Three-index inequalities that P, Q and G leave violated

Example 1: CuNO⁺ (doublet), in the valence orbitals of 6-31G

CuNO⁺. Its nuclei are fixed at these points, in Å:
Cu 0 0 −0.762
N 0 0 0.848
O 0 0 2.018
We keep 21 electrons in 14 localized ROHF/6-31G valence orbitals of the doublet, freeze 22 core electrons and leave out everything beyond the span of the intrinsic atomic orbitals (built on a minimal ANO-RCC basis, with no 4p shell on Cu). Filled in Hartree–Fock: 1 = dxz(Cu), 2 = dx²−y²(Cu), 3 = dxy(Cu), 4 = dyz(Cu), 5 = dz²(Cu), 6 = sp(N), 7 = σ(N–O), 8 = πx(N–O), 9 = πy(N–O), 10 = sp(O). Half filled: 11 = πx*(N–O). Empty: 12 = s(Cu), 13 = πy*(N–O), 14 = σ*(N–O).

H is the Hamiltonian in these orbitals, defined by its integrals rounded to doubles, and E₀ is its lowest doublet energy, in this finite basis and not the continuum. Energies are in millihartree, measured from the Hartree–Fock energy, rounded to −1767.51343 hartree. Hartree–Fock means the solution that our iterations reach, which need not be the lowest. Bounds are proved, rounding errors included, and other numbers are only computed. The bounds are rounded outwards, and the windows between them come from the printed numbers. A solve can stop short of its optimum, usually by under 0.1 millihartree, so two solves of the same program can differ slightly.

A lower bound L comes from a semidefinite program that writes H − L as a sum of squares, plus terms that vanish at this electron number and spin. The P, Q and G conditions supply the squares O†O in which O is a sum of terms a_p a_q (P), of terms a†_p a†_q (Q), or of terms a†_p a_q and a constant (G). The T2′ condition supplies (C + u)†(C + u) + (C + v)(C + v)†, whose three-body parts cancel. Here C is a sum of cubic terms a†_p a_q a_r, and u and v are sums of single annihilators. The T1 condition supplies C†C + CC† with C a sum of terms a_p a_q a_r. We take the state with S_z = S, and call cubic terms doublet or quartet as they change S_z by ½ or 3/2. The quartet part of T2′ has no u or v, so it is plain T2. The dual program minimizes the energy over one- and two-electron density matrices that give the vanishing terms a zero mean and no allowed square a negative one. No real state need have these relaxed density matrices. A square's mean is a quadratic form in its coefficients, so each condition says that this form's matrix has no negative eigenvalue. To write it, we normal-order the terms with respect to Hartree–Fock, and count distinct products of spin-orbital operators as orthonormal.

An upper bound comes from a trial state, for which we try two or more choices of orbitals and starting point, suggested by a rough solve with the whole T2′ doublet, and keep the most promising. Apart from the bound, we compute the state's second-order perturbation correction, from a random sample of its terms if there are too many to sum.

A selected-CI trial state of about 20,000 determinants in natural orbitals gives E₀ ≤ −149.1, and second-order perturbation theory would lower its energy by less than 0.01. P, Q and G give E₀ ≥ −172.4, so the window between the bounds is 23.3 wide.

We show by hand that no state has the relaxed density matrices of P, Q and G. Any C that is cubic in creators and annihilators has {C†, C} = C†C + CC† ≥ 0, and this anticommutator is at most a two-electron operator. To find short C that violate it, we take the terms that weigh most in the lowest eigenvectors of the T1 and T2 matrices, up to 900 for each spin and symmetry, and run a beam search over sums of up to four of them. Here are a few, picked for both violation and variety, with their coefficients rounded to integers. Spin orbitals are written as an orbital's number and a spin, n is a†a, and means are in thousandths. Everything is real, so ⟨{B†, A}⟩ = ⟨{A†, B}⟩.

Inequality 1 is of type T1, on 9 = πy(N–O) and 13 = πy*(N–O).
Let C = a13↓ a9↓ a13↑.
{C†, C} = 1 − n13↑ − n9↓ − n13↓ + n9↓ n13↑ + n13↑ n13↓ + n9↓ n13↓
operator | trial state | relaxed
n13↑ | 58.73 | 208.17
n9↓ | 958.03 | 953.88
n13↓ | 49.54 | 58.04
n9↓ n13↑ | 29.58 | 174.62
n13↑ n13↓ | 32.41 | 31.81
n9↓ n13↓ | 9.72 | 12.44
At the relaxed density matrices:
⟨{C†, C}⟩ = 1000 − 208.17 − 953.88 − 58.04 + 174.62 + 31.81 + 12.44 = −1.22
That is negative, where the trial state gives 5.41. Imposing T1 on this triple of orbitals, with every choice of spins, raises the lower bound by less than 0.01.

Inequality 2 is of type T2, on 5 = dz²(Cu), 8 = πx(N–O) and 11 = πx*(N–O).
Let C = a†5↑ a11↓ a8↓.
{C†, C} = n5↑ − n5↑ n8↓ − n5↑ n11↓ + n8↓ n11↓
operator | trial state | relaxed
n5↑ | 992.68 | 988.54
n5↑ n8↓ | 962.93 | 952.90
n5↑ n11↓ | 36.27 | 50.81
n8↓ n11↓ | 8.07 | 14.41
At the relaxed density matrices:
⟨{C†, C}⟩ = 988.54 − 952.90 − 50.81 + 14.41 = −0.76
That is negative, where the trial state gives 1.55. Imposing T2′ on this triple of orbitals, with every choice of spins and any u and v, raises the lower bound by less than 0.01.

Inequality 3 is of type T2, on 1 = dxz(Cu), 7 = σ(N–O) and 14 = σ*(N–O).
Let C = a†1↓ a14↓ a7↓.
{C†, C} = n1↓ − n1↓ n7↓ − n1↓ n14↓ + n7↓ n14↓
operator | trial state | relaxed
n1↓ | 994.70 | 986.45
n1↓ n7↓ | 983.68 | 975.42
n1↓ n14↓ | 14.40 | 16.62
n7↓ n14↓ | 4.46 | 4.93
At the relaxed density matrices:
⟨{C†, C}⟩ = 986.45 − 975.42 − 16.62 + 4.93 = −0.66
That is negative, where the trial state gives 1.08. Imposing T2′ on this triple of orbitals, with every choice of spins and any u and v, raises the lower bound by less than 0.01.

Inequality 4 is of type T2, on 8 = πx(N–O), 9 = πy(N–O), 11 = πx*(N–O), 12 = s(Cu) and 13 = πy*(N–O).
Let A = a†12↑ a13↓ a11↓ and B = a†12↑ a9↓ a8↓.
{A†, A} = n12↑ − n11↓ n12↑ − n12↑ n13↓ + n11↓ n13↓
{B†, B} = n12↑ − n8↓ n12↑ − n9↓ n12↑ + n8↓ n9↓
{A†, B} = a†11↓ a†13↓ a9↓ a8↓
operator | trial state | relaxed
n12↑ | 11.24 | 31.07
n11↓ n12↑ | 2.50 | 22.12
n12↑ n13↓ | 2.61 | 22.22
n11↓ n13↓ | 10.54 | 17.61
a†11↓ a†13↓ a9↓ a8↓ | −79.67 | −84.70
n8↓ n12↑ | 10.54 | 17.96
n9↓ n12↑ | 10.34 | 18.92
n8↓ n9↓ | 936.50 | 923.05
At the relaxed density matrices:
⟨{A†, A}⟩ = 31.07 − 22.12 − 22.22 + 17.61 = 4.34
⟨{B†, B}⟩ = 31.07 − 17.96 − 18.92 + 923.05 = 917.24
⟨{A†, B}⟩ = −84.70
Take C = 10A + B. Then ⟨{C†, C}⟩ = 100·4.34 + 917.24 − 20·84.70 = −342.76.
That is negative, where the trial state gives 1000.46. Imposing T2′ on these triples of orbitals, with every choice of spins and any u and v, raises the lower bound by 0.02.

Inequality 5 is of type T2, on 8 = πx(N–O), 9 = πy(N–O), 11 = πx*(N–O), 12 = s(Cu) and 13 = πy*(N–O).
Let A = a†13↓ a8↓ a12↑ and B = a†9↓ a11↓ a12↑.
{A†, A} = n13↓ + n8↓ n12↑ − n12↑ n13↓ − n8↓ n13↓
{B†, B} = n9↓ − n9↓ n12↑ + n11↓ n12↑ − n9↓ n11↓
{A†, B} = −a†8↓ a†9↓ a13↓ a11↓
operator | trial state | relaxed
n13↓ | 49.54 | 58.04
n8↓ n12↑ | 10.54 | 17.96
n12↑ n13↓ | 2.61 | 22.22
n8↓ n13↓ | 40.09 | 47.68
a†8↓ a†9↓ a13↓ a11↓ | −79.67 | −84.70
n9↓ | 958.03 | 953.88
n9↓ n12↑ | 10.34 | 18.92
n11↓ n12↑ | 2.50 | 22.12
n9↓ n11↓ | 27.24 | 42.20
At the relaxed density matrices:
⟨{A†, A}⟩ = 58.04 + 17.96 − 22.22 − 47.68 = 6.10
⟨{B†, B}⟩ = 953.88 − 18.92 + 22.12 − 42.20 = 914.88
⟨{A†, B}⟩ = 84.70
Take C = 10A − B. Then ⟨{C†, C}⟩ = 100·6.10 + 914.88 − 20·84.70 = −169.12.
That is negative, where the trial state gives 1067.55. Imposing T2′ on these triples of orbitals, with every choice of spins and any u and v, raises the lower bound by less than 0.01.

Inequality 6 is of type T1, on 8 = πx(N–O), 9 = πy(N–O), 11 = πx*(N–O) and 13 = πy*(N–O).
Let A = a13↑ a11↑ a13↓, B = a11↑ a9↑ a9↓ and D = a13↑ a8↑ a9↓.
{A†, A} = 1 − n11↑ − n13↑ − n13↓ + n11↑ n13↑ + n11↑ n13↓ + n13↑ n13↓
{B†, B} = 1 − n9↑ − n11↑ − n9↓ + n9↑ n11↑ + n9↑ n9↓ + n9↓ n11↑
{D†, D} = 1 − n8↑ − n13↑ − n9↓ + n8↑ n13↑ + n8↑ n9↓ + n9↓ n13↑
{A†, B} = −a†13↑ a†13↓ a9↓ a9↑
{A†, D} = a†11↑ a†13↓ a9↓ a8↑
{B†, D} = a†9↑ a†11↑ a13↑ a8↑
operator | trial state | relaxed
n11↑ | 998.34 | 854.61
n13↑ | 58.73 | 208.17
n13↓ | 49.54 | 58.04
n11↑ n13↑ | 58.05 | 62.93
n11↑ n13↓ | 49.39 | 49.61
n13↑ n13↓ | 32.41 | 31.81
a†13↑ a†13↓ a9↓ a9↑ | −152.82 | −143.99
a†11↑ a†13↓ a9↓ a8↑ | −0.11 | −24.67
n9↑ | 952.77 | 956.45
n9↓ | 958.03 | 953.88
n9↑ n11↑ | 951.17 | 816.72
n9↑ n9↓ | 937.65 | 938.52
n9↓ n11↑ | 956.86 | 814.61
a†9↑ a†11↑ a13↑ a8↑ | 0.05 | −4.49
n8↑ | 998.26 | 989.36
n8↑ n13↑ | 57.54 | 201.11
n8↑ n9↓ | 957.27 | 949.21
n9↓ n13↑ | 29.58 | 174.62
At the relaxed density matrices:
⟨{A†, A}⟩ = 1000 − 854.61 − 208.17 − 58.04 + 62.93 + 49.61 + 31.81 = 23.53
⟨{B†, B}⟩ = 1000 − 956.45 − 854.61 − 953.88 + 816.72 + 938.52 + 814.61 = 804.91
⟨{D†, D}⟩ = 1000 − 989.36 − 208.17 − 953.88 + 201.11 + 949.21 + 174.62 = 173.53
⟨{A†, B}⟩ = 143.99
⟨{A†, D}⟩ = −24.67
⟨{B†, D}⟩ = −4.49
Take C = 6A − B + D. Then ⟨{C†, C}⟩ = 36·23.53 + 804.91 + 173.53 − 12·143.99 − 12·24.67 + 2·4.49 = −189.42.
That is negative, where the trial state gives 327.29. Imposing T1 on these triples of orbitals, with every choice of spins, raises the lower bound by 0.05.

Inequality 7 is of type T1, on 6 = sp(N), 7 = σ(N–O), 8 = πx(N–O), 10 = sp(O), 11 = πx*(N–O) and 14 = σ*(N–O).
Let A = a14↓ a8↓ a7↓, B = a14↓ a10↓ a8↓, D = a14↓ a11↓ a6↓ and F = a11↓ a7↓ a6↓.
{A†, A} = 1 − n7↓ − n8↓ − n14↓ + n7↓ n8↓ + n7↓ n14↓ + n8↓ n14↓
{B†, B} = 1 − n8↓ − n10↓ − n14↓ + n8↓ n10↓ + n8↓ n14↓ + n10↓ n14↓
{D†, D} = 1 − n6↓ − n11↓ − n14↓ + n6↓ n11↓ + n6↓ n14↓ + n11↓ n14↓
{F†, F} = 1 − n6↓ − n7↓ − n11↓ + n6↓ n7↓ + n6↓ n11↓ + n7↓ n11↓
{A†, B} = a†7↓ a10↓ − n8↓ a†7↓ a10↓ − n14↓ a†7↓ a10↓
{A†, D} = a†7↓ a†8↓ a11↓ a6↓
{A†, F} = −a†8↓ a†14↓ a11↓ a6↓
{B†, D} = a†8↓ a†10↓ a11↓ a6↓
{B†, F} = 0
{D†, F} = a†14↓ a7↓ − n6↓ a†14↓ a7↓ − n11↓ a†14↓ a7↓
operator | trial state | relaxed
n7↓ | 988.86 | 986.76
n8↓ | 970.00 | 960.98
n14↓ | 14.56 | 17.86
n7↓ n8↓ | 961.03 | 949.56
n7↓ n14↓ | 4.46 | 4.93
n8↓ n14↓ | 10.99 | 11.92
a†7↓ a10↓ | 4.13 | 5.13
n8↓ a†7↓ a10↓ | 3.02 | 4.15
n14↓ a†7↓ a10↓ | 3.72 | 4.65
a†7↓ a†8↓ a11↓ a6↓ | −0.42 | −1.00
a†8↓ a†14↓ a11↓ a6↓ | 4.00 | 5.46
n10↓ | 996.45 | 994.92
n8↓ n10↓ | 967.15 | 957.01
n10↓ n14↓ | 12.71 | 14.54
a†8↓ a†10↓ a11↓ a6↓ | −0.31 | −0.79
n6↓ | 991.56 | 986.42
n11↓ | 37.53 | 53.18
n6↓ n11↓ | 35.41 | 46.52
n6↓ n14↓ | 12.72 | 12.34
n11↓ n14↓ | 3.49 | 5.91
a†14↓ a7↓ | −11.24 | −11.71
n6↓ a†14↓ a7↓ | −11.70 | −12.64
n11↓ a†14↓ a7↓ | −1.45 | −1.60
n6↓ n7↓ | 980.60 | 975.76
n7↓ n11↓ | 34.92 | 49.58
At the relaxed density matrices:
⟨{A†, A}⟩ = 1000 − 986.76 − 960.98 − 17.86 + 949.56 + 4.93 + 11.92 = 0.81
⟨{B†, B}⟩ = 1000 − 960.98 − 994.92 − 17.86 + 957.01 + 11.92 + 14.54 = 9.71
⟨{D†, D}⟩ = 1000 − 986.42 − 53.18 − 17.86 + 46.52 + 12.34 + 5.91 = 7.31
⟨{F†, F}⟩ = 1000 − 986.42 − 986.76 − 53.18 + 975.76 + 46.52 + 49.58 = 45.50
⟨{A†, B}⟩ = 5.13 − 4.15 − 4.65 = −3.67
⟨{A†, D}⟩ = −1.00
⟨{A†, F}⟩ = −5.46
⟨{B†, D}⟩ = −0.79
⟨{D†, F}⟩ = −11.71 + 12.64 + 1.60 = 2.53
Take C = 6A + 2B + D + F. Then ⟨{C†, C}⟩ = 36·0.81 + 4·9.71 + 7.31 + 45.50 − 24·3.67 − 12·1.00 − 12·5.46 − 4·0.79 + 2·2.53 = −42.89.
That is negative, where the trial state gives 77.37. Imposing T1 on these triples of orbitals, with every choice of spins, raises the lower bound by 0.02.

Now we try longer operators. For each condition below we find the lowest eigenvector of its whole matrix at the relaxed density matrices of P, Q and G. We rank its cubic terms by their squared coefficient times their diagonal element's height above that eigenvalue. We take the highest, with every choice of spins on the same orbitals, and impose the condition on those alone, with any u and v for T2′. The eigenvalues are those of that smaller matrix, in thousandths. A negative eigenvalue is a violation, and any above −0.05 is shown as 0.

T2 quartet:
cubic terms | lowest eigenvalue | fifth | E₀ ≥ | gain
20 | −7.7 | 0 | −172.3 | 0.1
60 | −10.0 | 0 | −172.2 | 0.2
200 | −11.0 | −2.1 | −171.9 | 0.5
2548 (all) | −11.1 | −7.4 | −164.2 | 8.2

T2′ doublet:
cubic terms | lowest eigenvalue | fifth | E₀ ≥ | gain
36 | −11.2 | 0 | −172.1 | 0.3
110 | −20.1 | −2.0 | −171.2 | 1.2
342 | −26.7 | −8.8 | −168.5 | 3.9
926 | −28.8 | −11.6 | −162.0 | 10.4
8036 (all) | −29.0 | −22.1 | −150.7 | 21.7

Example 2: CuNO⁺ with its Cu–N bond stretched to 2.80 Å (doublet), in the valence orbitals of 6-31G

The definitions and methods carry over from above, with every symbol now referring to this example.

CuNO⁺, with its Cu–N bond stretched from 1.61 to 2.80 Å. Its nuclei are fixed at these points, in Å:
Cu 0 0 −1.167
N 0 0 1.633
O 0 0 2.803
We keep 21 electrons in 14 localized ROHF/6-31G valence orbitals of the doublet, freeze 22 core electrons and leave out everything beyond the span of the intrinsic atomic orbitals (built on a minimal ANO-RCC basis, with no 4p shell on Cu). Filled in Hartree–Fock: 1 = dyz(Cu), 2 = dxy(Cu), 3 = dxz(Cu), 4 = dx²−y²(Cu), 5 = dz²(Cu), 6 = sp(N), 7 = σ(N–O), 8 = πx(N–O), 9 = πy(N–O), 10 = sp(O). Half filled: 11 = πx*(N–O). Empty: 12 = s(Cu), 13 = πy*(N–O), 14 = σ*(N–O).

Energies are in millihartree, measured from the Hartree–Fock energy, rounded to −1767.53070 hartree.

A selected-CI trial state of about 20,000 determinants in natural orbitals gives E₀ ≤ −133.2, and second-order perturbation theory would lower its energy by less than 0.01. P, Q and G give E₀ ≥ −150.5, so the window between the bounds is 17.3 wide.

Inequality 1 is of type T1, on 8 = πx(N–O) and 11 = πx*(N–O).
Let C = a11↓ a8↓ a11↑.
{C†, C} = 1 − n11↑ − n8↓ − n11↓ + n8↓ n11↑ + n11↑ n11↓ + n8↓ n11↓
operator | trial state | relaxed
n11↑ | 998.1 | 768.3
n8↓ | 970.1 | 956.7
n11↓ | 32.4 | 47.9
n8↓ n11↑ | 968.3 | 731.3
n11↑ n11↓ | 30.6 | 25.3
n8↓ n11↓ | 3.0 | 5.6
At the relaxed density matrices:
⟨{C†, C}⟩ = 1000 − 768.3 − 956.7 − 47.9 + 731.3 + 25.3 + 5.6 = −10.7
That is negative, where the trial state gives 1.3. Imposing T1 on this triple of orbitals, with every choice of spins, raises the lower bound by 0.13.

Inequality 2 is of type T2, on 8 = πx(N–O), 9 = πy(N–O), 11 = πx*(N–O) and 13 = πy*(N–O).
Let A = a†13↓ a11↓ a11↑ and B = a†9↓ a8↓ a11↑.
{A†, A} = n13↓ + n11↑ n11↓ − n11↑ n13↓ − n11↓ n13↓
{B†, B} = n9↓ + n8↓ n11↑ − n9↓ n11↑ − n8↓ n9↓
{A†, B} = a†9↓ a†11↓ a13↓ a8↓
operator | trial state | relaxed
n13↓ | 44.9 | 51.0
n11↑ n11↓ | 30.6 | 25.3
n11↑ n13↓ | 44.7 | 40.5
n11↓ n13↓ | 8.5 | 17.3
a†9↓ a†11↓ a13↓ a8↓ | −24.1 | −32.8
n9↓ | 958.0 | 952.6
n8↓ n11↑ | 968.3 | 731.3
n9↓ n11↑ | 957.0 | 733.6
n8↓ n9↓ | 936.2 | 915.9
At the relaxed density matrices:
⟨{A†, A}⟩ = 51.0 + 25.3 − 40.5 − 17.3 = 18.5
⟨{B†, B}⟩ = 952.6 + 731.3 − 733.6 − 915.9 = 34.4
⟨{A†, B}⟩ = −32.8
Take C = A + B. Then ⟨{C†, C}⟩ = 18.5 + 34.4 − 2·32.8 = −12.7.
That is negative, where the trial state gives 7.2. Imposing T2′ on these triples of orbitals, with every choice of spins and any u and v, raises the lower bound by 0.07.

Inequality 3 is of type T2, on 8 = πx(N–O), 9 = πy(N–O), 11 = πx*(N–O), 12 = s(Cu) and 13 = πy*(N–O).
Let A = a†13↓ a12↑ a11↑, B = a†11↓ a13↑ a12↑ and D = a†8↓ a12↑ a9↑.
{A†, A} = n13↓ + n11↑ n12↑ − n11↑ n13↓ − n12↑ n13↓
{B†, B} = n11↓ + n12↑ n13↑ − n11↓ n12↑ − n11↓ n13↑
{D†, D} = n8↓ + n9↑ n12↑ − n8↓ n9↑ − n8↓ n12↑
{A†, B} = a†11↑ a†11↓ a13↓ a13↑
{A†, D} = −a†11↑ a†8↓ a13↓ a9↑
{B†, D} = a†13↑ a†8↓ a11↓ a9↑
operator | trial state | relaxed
n13↓ | 44.9 | 51.0
n11↑ n12↑ | 0.7 | 10.8
n11↑ n13↓ | 44.7 | 40.5
n12↑ n13↓ | 0.2 | 27.8
a†11↑ a†11↓ a13↓ a13↑ | −0.3 | −2.7
a†11↑ a†8↓ a13↓ a9↑ | 0.3 | −0.8
n11↓ | 32.4 | 47.9
n12↑ n13↑ | 0.1 | 21.2
n11↓ n12↑ | 0.3 | 26.8
n11↓ n13↑ | 16.1 | 32.7
a†13↑ a†8↓ a11↓ a9↑ | 20.3 | 17.4
n8↓ | 970.1 | 956.7
n9↑ n12↑ | 0.7 | 22.7
n8↓ n9↑ | 936.7 | 933.8
n8↓ n12↑ | 0.7 | 23.6
At the relaxed density matrices:
⟨{A†, A}⟩ = 51.0 + 10.8 − 40.5 − 27.8 = −6.5
⟨{B†, B}⟩ = 47.9 + 21.2 − 26.8 − 32.7 = 9.6
⟨{D†, D}⟩ = 956.7 + 22.7 − 933.8 − 23.6 = 22.0
⟨{A†, B}⟩ = −2.7
⟨{A†, D}⟩ = 0.8
⟨{B†, D}⟩ = 17.4
Take C = 2A + B − D. Then ⟨{C†, C}⟩ = −4·6.5 + 9.6 + 22.0 − 4·2.7 − 4·0.8 − 2·17.4 = −43.2.
That is negative, where the trial state gives 11.7. Imposing T2′ on these triples of orbitals, with every choice of spins and any u and v, raises the lower bound by 0.10.

Inequality 4 is of type T1, on 6 = sp(N), 9 = πy(N–O), 10 = sp(O) and 13 = πy*(N–O).
Let A = a13↓ a9↓ a13↑, B = a9↓ a6↓ a6↑ and D = a10↓ a9↓ a10↑.
{A†, A} = 1 − n13↑ − n9↓ − n13↓ + n9↓ n13↑ + n13↑ n13↓ + n9↓ n13↓
{B†, B} = 1 − n6↑ − n6↓ − n9↓ + n6↑ n6↓ + n6↑ n9↓ + n6↓ n9↓
{D†, D} = 1 − n10↑ − n9↓ − n10↓ + n9↓ n10↑ + n10↑ n10↓ + n9↓ n10↓
{A†, B} = −a†13↑ a†13↓ a6↓ a6↑
{A†, D} = a†13↑ a†13↓ a10↓ a10↑
{B†, D} = −a†6↑ a†6↓ a10↓ a10↑
operator | trial state | relaxed
n13↑ | 53.78 | 263.44
n9↓ | 957.98 | 952.60
n13↓ | 44.87 | 51.01
n9↓ n13↑ | 24.08 | 229.48
n13↑ n13↓ | 32.25 | 27.00
n9↓ n13↓ | 5.34 | 5.39
a†13↑ a†13↓ a6↓ a6↑ | −52.99 | −56.44
a†13↑ a†13↓ a10↓ a10↑ | −27.05 | −27.75
n6↑ | 993.73 | 988.16
n6↓ | 993.38 | 987.99
n6↑ n6↓ | 990.83 | 984.61
n6↑ n9↓ | 952.41 | 943.43
n6↓ n9↓ | 952.08 | 943.84
a†6↑ a†6↓ a10↓ a10↑ | 1.68 | 3.27
n10↑ | 997.06 | 995.60
n10↓ | 996.88 | 995.26
n9↓ n10↑ | 955.53 | 948.82
n10↑ n10↓ | 995.15 | 993.18
n9↓ n10↓ | 955.41 | 948.65
At the relaxed density matrices:
⟨{A†, A}⟩ = 1000 − 263.44 − 952.60 − 51.01 + 229.48 + 27.00 + 5.39 = −5.18
⟨{B†, B}⟩ = 1000 − 988.16 − 987.99 − 952.60 + 984.61 + 943.43 + 943.84 = 943.13
⟨{D†, D}⟩ = 1000 − 995.60 − 952.60 − 995.26 + 948.82 + 993.18 + 948.65 = 947.19
⟨{A†, B}⟩ = 56.44
⟨{A†, D}⟩ = −27.75
⟨{B†, D}⟩ = −3.27
Take C = 20A − B + D. Then ⟨{C†, C}⟩ = −400·5.18 + 943.13 + 947.19 − 40·56.44 − 40·27.75 + 2·3.27 = −3542.74.
That is negative, where the trial state gives 722.16. Imposing T1 on these triples of orbitals, with every choice of spins, raises the lower bound by 0.13.

Inequality 5 is of type T2, on 6 = sp(N), 8 = πx(N–O), 9 = πy(N–O), 11 = πx*(N–O), 12 = s(Cu) and 13 = πy*(N–O).
Let A = a†11↓ a13↓ a13↑, B = a†8↓ a13↓ a9↑, D = a†8↓ a9↓ a13↑ and F = a†8↓ a12↓ a6↑.
{A†, A} = n11↓ − n11↓ n13↑ + n13↑ n13↓ − n11↓ n13↓
{B†, B} = n8↓ − n8↓ n9↑ + n9↑ n13↓ − n8↓ n13↓
{D†, D} = n8↓ − n8↓ n13↑ + n9↓ n13↑ − n8↓ n9↓
{F†, F} = n8↓ − n6↑ n8↓ + n6↑ n12↓ − n8↓ n12↓
{A†, B} = −a†13↑ a†8↓ a11↓ a9↑
{A†, D} = a†8↓ a†13↓ a11↓ a9↓
{A†, F} = 0
{B†, D} = a†9↑ a†13↓ a9↓ a13↑
{B†, F} = a†9↑ a†13↓ a12↓ a6↑
{D†, F} = a†13↑ a†9↓ a12↓ a6↑
operator | trial state | relaxed
n11↓ | 32.43 | 47.90
n11↓ n13↑ | 16.07 | 32.73
n13↑ n13↓ | 32.25 | 27.00
n11↓ n13↓ | 8.52 | 17.34
a†13↑ a†8↓ a11↓ a9↑ | 20.25 | 17.36
a†8↓ a†13↓ a11↓ a9↓ | −24.10 | −32.76
n8↓ | 970.08 | 956.70
n8↓ n9↑ | 936.71 | 933.77
n9↑ n13↓ | 17.04 | 22.32
n8↓ n13↓ | 36.15 | 41.72
a†9↑ a†13↓ a9↓ a13↑ | 14.29 | 11.02
a†9↑ a†13↓ a12↓ a6↑ | 0.69 | 1.79
n8↓ n13↑ | 39.33 | 239.90
n9↓ n13↑ | 24.08 | 229.48
n8↓ n9↓ | 936.18 | 915.93
a†13↑ a†9↓ a12↓ a6↑ | 0.23 | 1.78
n6↑ n8↓ | 964.83 | 950.33
n6↑ n12↓ | 0.88 | 15.89
n8↓ n12↓ | 0.92 | 13.92
At the relaxed density matrices:
⟨{A†, A}⟩ = 47.90 − 32.73 + 27.00 − 17.34 = 24.83
⟨{B†, B}⟩ = 956.70 − 933.77 + 22.32 − 41.72 = 3.53
⟨{D†, D}⟩ = 956.70 − 239.90 + 229.48 − 915.93 = 30.35
⟨{F†, F}⟩ = 956.70 − 950.33 + 15.89 − 13.92 = 8.34
⟨{A†, B}⟩ = −17.36
⟨{A†, D}⟩ = −32.76
⟨{B†, D}⟩ = 11.02
⟨{B†, F}⟩ = 1.79
⟨{D†, F}⟩ = 1.78
Take C = 4A + 3B + 2D − F. Then ⟨{C†, C}⟩ = 16·24.83 + 9·3.53 + 4·30.35 + 8.34 − 24·17.36 − 16·32.76 + 12·11.02 − 6·1.79 − 4·1.78 = −267.63.
That is negative, where the trial state gives 144.41. Imposing T2′ on these triples of orbitals, with every choice of spins and any u and v, raises the lower bound by 0.29.

Now we try longer operators.

T1 doublet:
cubic terms | lowest eigenvalue | fifth | E₀ ≥ | gain
28 | −13.5 | 0 | −150.0 | 0.5
100 | −14.2 | −2.3 | −149.5 | 1.0
278 | −14.4 | −3.3 | −148.5 | 2.0
2548 (all) | −14.4 | −8.5 | −146.5 | 4.0

T1 quartet:
cubic terms | lowest eigenvalue | fifth | E₀ ≥ | gain
20 | −1.6 | 0 | −150.5 | 0.0
60 | −2.3 | 0 | −150.5 | 0.0
728 (all) | −2.4 | −1.8 | −150.1 | 0.4

T2′ doublet:
cubic terms | lowest eigenvalue | fifth | E₀ ≥ | gain
36 | −23.9 | −1.3 | −149.7 | 0.8
106 | −30.9 | −8.4 | −147.6 | 2.9
318 | −34.2 | −13.6 | −143.6 | 6.9
922 | −34.9 | −14.2 | −140.8 | 9.7
8036 (all) | −34.9 | −26.8 | −134.1 | 16.4

Example 3: BeAs⁺ at 3.75 Å (triplet), in cc-pVDZ

The definitions and methods carry over from above, with every symbol now referring to this example.

BeAs⁺, with its nuclei 3.75 Å apart along z. We keep 6 electrons in 26 localized ROHF/cc-pVDZ orbitals of the triplet, and freeze 30 core electrons. Filled in Hartree–Fock: 1 = σ(Be–As), 2 = s(As). Half filled: 3 = px(As), 4 = py(As). Empty: 5 = pz(Be), 6 = px(Be), 7 = py(Be), 8 = σ*(Be–As). Outer (empty, and beyond the valence shells): 9–17 = s, px, py, pz, dxy, dyz, dz², dxz, dx²−y² on Be; 18–26 = s, px, py, pz, dxy, dyz, dz², dxz, dx²−y² on As.

H is the Hamiltonian in these orbitals, defined by its integrals rounded to doubles, and E₀ is its lowest triplet energy, in this finite basis and not the continuum. Energies are in millihartree, measured from the Hartree–Fock energy, rounded to −2248.41761 hartree. Where a solve falls just short of another with the same or fewer conditions, we may give the higher bound for both.

A selected-CI trial state of about 200,000 determinants in natural orbitals gives E₀ ≤ −119.9, and second-order perturbation theory would lower its energy by less than 0.01. P, Q and G give E₀ ≥ −143.3, so the window between the bounds is 23.4 wide.

Inequality 1 is of type T1, on 3 = px(As) and 4 = py(As).
Let C = a4↑ a3↑ a4↓.
{C†, C} = 1 − n3↑ − n4↑ − n4↓ + n3↑ n4↑ + n3↑ n4↓ + n4↑ n4↓
operator | trial state | relaxed
n3↑ | 950.5 | 836.5
n4↑ | 950.5 | 836.4
n4↓ | 39.0 | 58.6
n3↑ n4↑ | 904.7 | 675.5
n3↑ n4↓ | 35.3 | 34.0
n4↑ n4↓ | 5.4 | 9.5
At the relaxed density matrices:
⟨{C†, C}⟩ = 1000 − 836.5 − 836.4 − 58.6 + 675.5 + 34.0 + 9.5 = −12.5
That is negative, where the trial state gives 5.4. Imposing T1 on this triple of orbitals, with every choice of spins, raises the lower bound by 0.06.

Inequality 2 is of type T2, on 1 = σ(Be–As), 2 = s(As), 4 = py(As) and 8 = σ*(Be–As).
Let A = a†1↑ a4↓ a2↓ and B = a†8↑ a4↓ a2↓.
{A†, A} = n1↑ − n1↑ n2↓ − n1↑ n4↓ + n2↓ n4↓
{B†, B} = n8↑ − n2↓ n8↑ − n4↓ n8↑ + n2↓ n4↓
{A†, B} = a†8↑ a1↑ − n2↓ a†8↑ a1↑ − n4↓ a†8↑ a1↑
operator | trial state | relaxed
n1↑ | 787.1 | 755.4
n1↑ n2↓ | 757.4 | 746.6
n1↑ n4↓ | 35.4 | 55.4
n2↓ n4↓ | 29.1 | 41.6
a†8↑ a1↑ | −273.6 | −196.6
n2↓ a†8↑ a1↑ | −265.1 | −190.8
n4↓ a†8↑ a1↑ | −2.8 | 4.6
n8↑ | 225.8 | 431.7
n2↓ n8↑ | 211.0 | 410.5
n4↓ n8↑ | 27.9 | 44.0
At the relaxed density matrices:
⟨{A†, A}⟩ = 755.4 − 746.6 − 55.4 + 41.6 = −5.0
⟨{B†, B}⟩ = 431.7 − 410.5 − 44.0 + 41.6 = 18.8
⟨{A†, B}⟩ = −196.6 + 190.8 − 4.6 = −10.4
Take C = 2A + B. Then ⟨{C†, C}⟩ = −4·5.0 + 18.8 − 4·10.4 = −42.8.
That is negative, where the trial state gives 86.8. Imposing T2′ on these triples of orbitals, with every choice of spins and any u and v, raises the lower bound by 0.22.

Inequality 3 is of type T2, on 1 = σ(Be–As), 5 = pz(Be) and 8 = σ*(Be–As).
Let A = a†8↓ a8↑ a5↑, B = a†8↓ a5↑ a1↑ and D = a†1↓ a8↑ a5↑.
{A†, A} = n8↓ + n5↑ n8↑ − n5↑ n8↓ − n8↑ n8↓
{B†, B} = n8↓ + n1↑ n5↑ − n1↑ n8↓ − n5↑ n8↓
{D†, D} = n1↓ + n5↑ n8↑ − n1↓ n5↑ − n1↓ n8↑
{A†, B} = −n5↑ a†8↑ a1↑ + n8↓ a†8↑ a1↑
{A†, D} = a†1↓ a8↓ − n5↑ a†1↓ a8↓ − n8↑ a†1↓ a8↓
{B†, D} = a†1↑ a†1↓ a8↓ a8↑
operator | trial state | relaxed
n8↓ | 70.8 | 102.9
n5↑ n8↑ | 0.9 | 12.9
n5↑ n8↓ | 5.3 | 21.6
n8↑ n8↓ | 55.8 | 80.2
n5↑ a†8↑ a1↑ | −1.5 | −14.0
n8↓ a†8↑ a1↑ | −4.1 | 21.0
a†1↓ a8↓ | 81.5 | 83.0
n5↑ a†1↓ a8↓ | 3.0 | −9.1
n8↑ a†1↓ a8↓ | 68.3 | 111.9
n1↑ n5↑ | 6.3 | 18.9
n1↑ n8↓ | 11.0 | 37.0
a†1↑ a†1↓ a8↓ a8↑ | −183.8 | −155.1
n1↓ | 830.1 | 745.7
n1↓ n5↑ | 2.6 | 11.2
n1↓ n8↑ | 108.4 | 248.0
At the relaxed density matrices:
⟨{A†, A}⟩ = 102.9 + 12.9 − 21.6 − 80.2 = 14.0
⟨{B†, B}⟩ = 102.9 + 18.9 − 37.0 − 21.6 = 63.2
⟨{D†, D}⟩ = 745.7 + 12.9 − 11.2 − 248.0 = 499.4
⟨{A†, B}⟩ = 14.0 + 21.0 = 35.0
⟨{A†, D}⟩ = 83.0 + 9.1 − 111.9 = −19.8
⟨{B†, D}⟩ = −155.1
Take C = 3A − 3B − D. Then ⟨{C†, C}⟩ = 9·14.0 + 9·63.2 + 499.4 − 18·35.0 + 6·19.8 − 6·155.1 = −247.6.
That is negative, where the trial state gives 245.4. Imposing T2′ on these triples of orbitals, with every choice of spins and any u and v, raises the lower bound by 0.06.

Inequality 4 is of type T1, on 3 = px(As), 4 = py(As), 7 = py(Be), 22 = outer dxy(As) and 26 = outer dx²−y²(As).
Let A = a4↑ a3↑ a3↓, B = a26↑ a22↑ a3↓ and D = a7↑ a3↑ a3↓.
{A†, A} = 1 − n3↑ − n4↑ − n3↓ + n3↑ n4↑ + n3↑ n3↓ + n3↓ n4↑
{B†, B} = 1 − n22↑ − n26↑ − n3↓ + n22↑ n26↑ + n3↓ n22↑ + n3↓ n26↑
{D†, D} = 1 − n3↑ − n7↑ − n3↓ + n3↑ n7↑ + n3↑ n3↓ + n3↓ n7↑
{A†, B} = a†3↑ a†4↑ a26↑ a22↑
{A†, D} = −a†4↑ a7↑ + n3↑ a†4↑ a7↑ + n3↓ a†4↑ a7↑
{B†, D} = a†22↑ a†26↑ a7↑ a3↑
operator | trial state | relaxed
n3↑ | 950.46 | 836.46
n4↑ | 950.46 | 836.44
n3↓ | 39.00 | 58.58
n3↑ n4↑ | 904.71 | 675.54
n3↑ n3↓ | 5.40 | 9.50
n3↓ n4↑ | 35.28 | 34.00
a†3↑ a†4↑ a26↑ a22↑ | 37.58 | 37.97
a†4↑ a7↑ | 17.41 | 27.72
n3↑ a†4↑ a7↑ | 15.96 | 26.15
n3↓ a†4↑ a7↑ | 1.43 | 6.38
n22↑ | 8.91 | 10.32
n26↑ | 8.91 | 10.32
n22↑ n26↑ | 1.60 | 2.18
n3↓ n22↑ | 2.98 | 5.39
n3↓ n26↑ | 2.98 | 5.39
a†22↑ a†26↑ a7↑ a3↑ | 0.62 | 0.98
n7↑ | 8.40 | 20.63
n3↑ n7↑ | 8.16 | 16.50
n3↓ n7↑ | 0.14 | 5.24
At the relaxed density matrices:
⟨{A†, A}⟩ = 1000 − 836.46 − 836.44 − 58.58 + 675.54 + 9.50 + 34.00 = −12.44
⟨{B†, B}⟩ = 1000 − 10.32 − 10.32 − 58.58 + 2.18 + 5.39 + 5.39 = 933.74
⟨{D†, D}⟩ = 1000 − 836.46 − 20.63 − 58.58 + 16.50 + 9.50 + 5.24 = 115.57
⟨{A†, B}⟩ = 37.97
⟨{A†, D}⟩ = −27.72 + 26.15 + 6.38 = 4.81
⟨{B†, D}⟩ = 0.98
Take C = 15A − B − D. Then ⟨{C†, C}⟩ = −225·12.44 + 933.74 + 115.57 − 30·37.97 − 30·4.81 + 2·0.98 = −3031.13.
That is negative, where the trial state gives 1071.77. Imposing T1 on these triples of orbitals, with every choice of spins, raises the lower bound by 0.07.

Inequality 5 is of type T2, on 1 = σ(Be–As), 2 = s(As), 3 = px(As) and 8 = σ*(Be–As).
Let A = a†1↑ a3↓ a2↓, B = a†8↑ a3↓ a2↓ and D = a†2↑ a8↓ a3↓.
{A†, A} = n1↑ − n1↑ n2↓ − n1↑ n3↓ + n2↓ n3↓
{B†, B} = n8↑ − n2↓ n8↑ − n3↓ n8↑ + n2↓ n3↓
{D†, D} = n2↑ − n2↑ n3↓ − n2↑ n8↓ + n3↓ n8↓
{A†, B} = a†8↑ a1↑ − n2↓ a†8↑ a1↑ − n3↓ a†8↑ a1↑
{A†, D} = a†2↑ a†2↓ a8↓ a1↑
{B†, D} = a†2↑ a†2↓ a8↓ a8↑
operator | trial state | relaxed
n1↑ | 787.10 | 755.41
n1↑ n2↓ | 757.39 | 746.57
n1↑ n3↓ | 35.43 | 55.39
n2↓ n3↓ | 29.12 | 41.57
a†8↑ a1↑ | −273.62 | −196.63
n2↓ a†8↑ a1↑ | −265.10 | −190.77
n3↓ a†8↑ a1↑ | −2.83 | 4.65
a†2↑ a†2↓ a8↓ a1↑ | −18.15 | −16.14
n8↑ | 225.81 | 431.75
n2↓ n8↑ | 210.98 | 410.49
n3↓ n8↑ | 27.94 | 44.04
a†2↑ a†2↓ a8↓ a8↑ | −53.63 | −55.89
n2↑ | 985.17 | 975.55
n2↑ n3↓ | 37.69 | 50.01
n2↑ n8↓ | 64.76 | 92.88
n3↓ n8↓ | 0.82 | 8.20
At the relaxed density matrices:
⟨{A†, A}⟩ = 755.41 − 746.57 − 55.39 + 41.57 = −4.98
⟨{B†, B}⟩ = 431.75 − 410.49 − 44.04 + 41.57 = 18.79
⟨{D†, D}⟩ = 975.55 − 50.01 − 92.88 + 8.20 = 840.86
⟨{A†, B}⟩ = −196.63 + 190.77 − 4.65 = −10.51
⟨{A†, D}⟩ = −16.14
⟨{B†, D}⟩ = −55.89
Take C = 15A + 7B + D. Then ⟨{C†, C}⟩ = −225·4.98 + 49·18.79 + 840.86 − 210·10.51 − 30·16.14 − 14·55.89 = −2832.69.
That is negative, where the trial state gives 4442.81. Imposing T2′ on these triples of orbitals, with every choice of spins and any u and v, raises the lower bound by 0.31.

Now we try longer operators.

T1 quartet:
cubic terms | lowest eigenvalue | fifth | E₀ ≥ | gain
20 | −5.6 | 0 | −143.2 | 0.1
60 | −5.8 | 0 | −143.2 | 0.1
200 | −5.8 | 0 | −143.2 | 0.1
600 | −5.8 | 0 | −143.2 | 0.1
5200 (all) | −5.8 | −1.3 | −143.2 | 0.1

T2 quartet:
cubic terms | lowest eigenvalue | fifth | E₀ ≥ | gain
20 | −19.9 | 0 | −143.1 | 0.2
60 | −21.7 | 0 | −143.0 | 0.3
200 | −22.6 | −5.8 | −142.3 | 1.0
600 | −22.8 | −7.0 | −141.6 | 1.7
2000 | −22.8 | −7.3 | −139.7 | 3.6
16900 (all) | −22.8 | −13.2 | −136.0 | 7.3

T2′ doublet:
cubic terms | lowest eigenvalue | fifth | E₀ ≥ | gain
50 | −2.3 | 0 | −143.3 | 0.0
116 | −22.6 | 0 | −141.3 | 2.0
342 | −34.5 | −6.9 | −137.2 | 6.1
1084 | −38.0 | −14.3 | −134.3 | 9.0
3110 | −38.9 | −24.5 | −129.6 | 13.7
8112 | −39.0 | −25.4 | −127.0 | 16.3
52052 (all) | −39.0 | −25.4 | −123.6 | 19.7